Hydrogen in a hard sphere with a rhombic field

In atomic units and without spin, H = ½p² − 1/r + 0.05(x² − y²) in the continuum ball r < 4, with ψ = 0 at its wall. Enclose E, the lowest level with L_z ≡ 0 mod 2, odd parity in y and odd parity in z. Levels are counted within that sector.

Bounds are rounded outwards (lower ones and floors down, upper ones up). Gaps come from the printed numbers.

Split off U = 0.05(x² − y²), which is at least −0.8 in the ball. The rest separates, and local energies bound its first levels:
level | orbital (m) | at least | with U = −0.8
1 | 4f (2) | 1.1430 | 0.3430
2 | 6h (2) | 2.3869 | 1.5869
3 | 6h (4) | 2.3869 | 1.5869
4 | 5f (2) | 2.9223 | 2.1223
5 | 8k (2) | 3.9163 | 3.1163

Try f = r³(4 − r)Y(3, 2), where Y(ℓ, m) are normalized spherical harmonics with Condon–Shortley signs, taken real and going as sin mφ.
  (x² − y²)Y(3, 2) = r²[(2√33/33)Y(5, 4)], and ⟨r²⟩ = 120/13.
With ⟨½p²⟩ = 55/32 and ⟨1/r⟩ = 11/32, E ≤ 55/32 − 0.34375 ≤ 1.3750, and the variance is 1.575. Temple's bound E ≥ ⟨H⟩ − variance/(ρ − ⟨H⟩) needs a floor ρ under level 2 but above ⟨H⟩, and 1.5869 is one.

To raise it, replace U by sU − 0.8(1 − s), so that every level rises with s. A floor ρ for one level then stays valid at larger s. There, each negative root of (H − ρ)v = μ(H − ρ)²v in a basis gives a floor ρ + 1/μ for one of the levels below (Lehmann). With 168 polynomials, and each s chosen beforehand from their Ritz values:
s | floor used | new floors, from level 1 | seconds, given the matrices
1 | 3.1163 for level 5 | 1.1274, 2.2971, 2.4513, 2.9260 | 0.008
With ρ = 2.2971 as the floor for level 2, the single function f gives about 1.37500 − 1.575/0.9221, so E ≥ −0.4. Four orthogonal functions, each normalized, do better:
function | row of H | row of H² | coefficient
r³(4 − r)Y(3, 2) | 1.3750, 0.7806, 0.1677, 0 | 3.4656, 7.8859, 0.8124, 0.4464 | 100
r³(4 − r)(r − 3)Y(3, 2) | 0.7806, 3.7917, 0.0873, 0.1322 | 7.8859, 30.7453, 0.9929, 1.8513 | −25
r⁵(4 − r)Y(5, 4) | 0.1677, 0.0873, 2.9688, 1.5887 | 0.8124, 0.9929, 15.7033, 31.4536 | −10
r⁵(4 − r)(r − 13/4)Y(5, 4) | 0, 0.1322, 1.5887, 6.8518 | 0.4464, 1.8513, 31.4536, 108.1067 | 3
That mixture has ⟨H⟩ ≈ 12168.4567/10734 ≈ 1.1336, ⟨H²⟩ ≈ 13960.1818/10734 ≈ 1.3006 and variance 0.0156, so 1.120 ≤ E ≤ 1.134.

Lehmann's lower bound is Temple's for the best mixture. Here it and Ritz's upper bound use polynomials in r, x, y and z that vanish at the wall, and Δ ≈ 1.17 is the distance to level 2.
degree | functions | Lehmann from 1.5869 | Lehmann from 2.2971 | Ritz | gap/Δ | seconds, given the matrices
4 | 1 | −6.1 | −0.4 | 1.4 | 1.5 | 0.002
5 | 2 | 1.069 | 1.118 | 1.145 | 0.023 | 0.003
6 | 5 | 1.097 | 1.1245 | 1.1336 | 0.0078 | 0.003
7 | 8 | 1.1244 | 1.12705 | 1.12769 | 5.5e-4 | 0.003
8 | 14 | 1.12673 | 1.12736 | 1.12749 | 1.1e-4 | 0.003
10 | 30 | 1.1274225 | 1.12742632 | 1.12742703 | 6.1e-7 | 0.003

The best function has ⟨x² − y²⟩ ≈ −0.628 (f has 0), and its largest weights are 0.98747 on Y(3, 2), 0.01242 on Y(5, 4), 5.3e-5 on Y(7, 6), 5.0e-5 on Y(5, 2) and 3.9e-7 on Y(7, 2) (uncertified).

Scaling the applied field:
factor | steps in s | level 2's floor before | after | lower | upper
0.1 | 0 | 2.3069 | 2.3069 | 1.142907 | 1.142908
0.3 | 1 | 2.1469 | 2.3624 | 1.141660 | 1.141661
0.7 | 2 | 1.8269 | 2.3264 | 1.135416 | 1.135417
1 | 1 | 1.5869 | 2.2971 | 1.127426 | 1.127428
1.3 | 2 | 1.3469 | 2.2662 | 1.116566 | 1.116567